Is there a gap in a qutrit chain with the moves 02 ↔ 12, 10 ↔ 20 and 11 ↔ 22?

Each site of an infinite chain has the states |0⟩, |1⟩, |2⟩, and H = Σhᵢ, where hᵢ acts on 2 consecutive sites as P₁ + P₂ + P₃ + P₄, with orthogonal projectors on
P₁: 3|02⟩ − 2|12⟩
P₂: |10⟩ + 2|20⟩
P₃: 2|11⟩ − |22⟩
P₄: |21⟩
Bound Δ, the infimum of the positive spectrum over all finite defects and domain walls between zero-energy states.

All bounds are rounded outwards (lower ones down, upper ones up). The percentage width comes from the printed bounds, as does the percentage after “at least”, which is rounded down.

Up to period 3, the repeating pattern on which no term acts is 0.

Upper bounds. H maps a finite defect in such patterns only to other shapes and positions of it, and any positive level among these is at least Δ. A search of hundreds of defects for low levels gave this example:
- …000 1 000… reaches more than 1000 shapes. Keeping 3, 10, 40, 200, 1000 of them, always adding the narrowest neighbour (widths up to 2, 3, 4, 6, 7), and minimizing ⟨H²⟩/⟨H⟩, which ignores zero modes, gives Δ ≤ 0.106, 0.064051, 0.0640270, 0.0640270, 0.0640270.

On 3 sites, h₁+h₂ splits the strings on which it acts into connected classes:
002 012 (and 2 more with this spectrum): [[9,−6], [−6,4]]/13, eigenvalues 0, 1
010 020 110 120 210 220: [[13,26,0,0,0,0], [26,97,0,−30,0,0], [0,0,65,26,0,−26], [0,−30,26,72,0,0], [0,0,0,0,78,26], [0,0,−26,0,26,65]]/65, eigenvalues 0.0634, 0.375, 0.773, 1.23, …
011 022 111 122 221: [[52,−26,0,0,0], [−26,58,0,−30,0], [0,0,104,−26,−26], [0,−30,−26,33,0], [0,0,−26,0,78]]/65, characteristic polynomial (x − 1)(1625x⁴ − 6500x³ + 8060x² − 3120x + 144), eigenvalues 0.0531, 0.621, 1, 1.38, …
021 121: [[22,−6], [−6,17]]/13, eigenvalues 1, 2
102 112 202 211 212 222: [[58,−30,26,0,0,0], [−30,72,0,0,0,−26], [26,0,97,0,−30,0], [0,0,0,117,0,−26], [0,0,−30,0,85,0], [0,−26,0,−26,0,26]]/65, characteristic polynomial (x − 1)(x − 2)(4225x⁴ − 16900x³ + 20761x² − 7722x + 504), eigenvalues 0.0823, 0.506, 1, 1.49, …

Lower bounds. Let εₘ be the least nonzero level of m consecutive terms with open ends. Terms more than 1 apart commute, so their products are ≥ 0, and ‖h‖ ≤ 1. Squaring the block and adding its translates, as Knabe did, then gives Δ ≥ (mεₘ − 1)/(m − 1), which no length below makes positive. More flexibly, a semidefinite program makes Σᵢⱼhᵢhⱼ/(m − |i − j|) − γΣhᵢ/m + Y⊗1 − 1⊗Y ≥ 0 on the block, where Y acts on the excited states of m − 1 terms, within each class of strings that they connect. Over all translates Y cancels and only distant products are missing, so H² ≥ γH and Δ ≥ γ.
m | largest matrix | εₘ ≥ | in the class of | unknowns in Y | γ | seconds
2 | 6 | 0.0531 | 011 | 4 | fails (≈ −0.87) | 0.02
3 | 37 | 0.0550 | 0011 | 63 | 0.063928 | 0.09
4 | 111 | 0.0550 | 00011 | 928 | 0.0640269 | 0.6
5 | 333 | 0.0550 | 000011 | – | not run | 0.08

What mattered at m = 4. Each version of that inequality is limited by a worst block state (uncertified), whose products at distance 0, 1, … add up to about the best γ, in units of its energy. With Y = 0 it has 50, 50, ≈0, ≈0% of its energy on successive terms (averaged over degenerate states), whereas Y forces equal shares.
version | % of its energy in the leading parts of h | products by distance | γ
Y = 0 | P₂: 50, P₁: 43, P₃: 7, the rest: <1 | 1.000, −1.249, ≈0, ≈0 | none
no products beyond distance 1 | P₁: 49, P₂: 37, P₃: 12, P₄: 2 | 1.000, −1.007 | none
full | P₂: 49, P₁: 44, P₃: 7, the rest: <1 | 1.0000, −0.9405, 0.0045, ≈0 | 0.0640269

So 0.0640269 ≤ Δ ≤ 0.0640270, a width of under 0.001% of the upper bound. The level ε₅ ≤ 0.0551, with ≈0, ≈0, 2, 52, 46% of its energy on successive terms, lies at least 13% below Δ: the ends put it inside the bulk gap.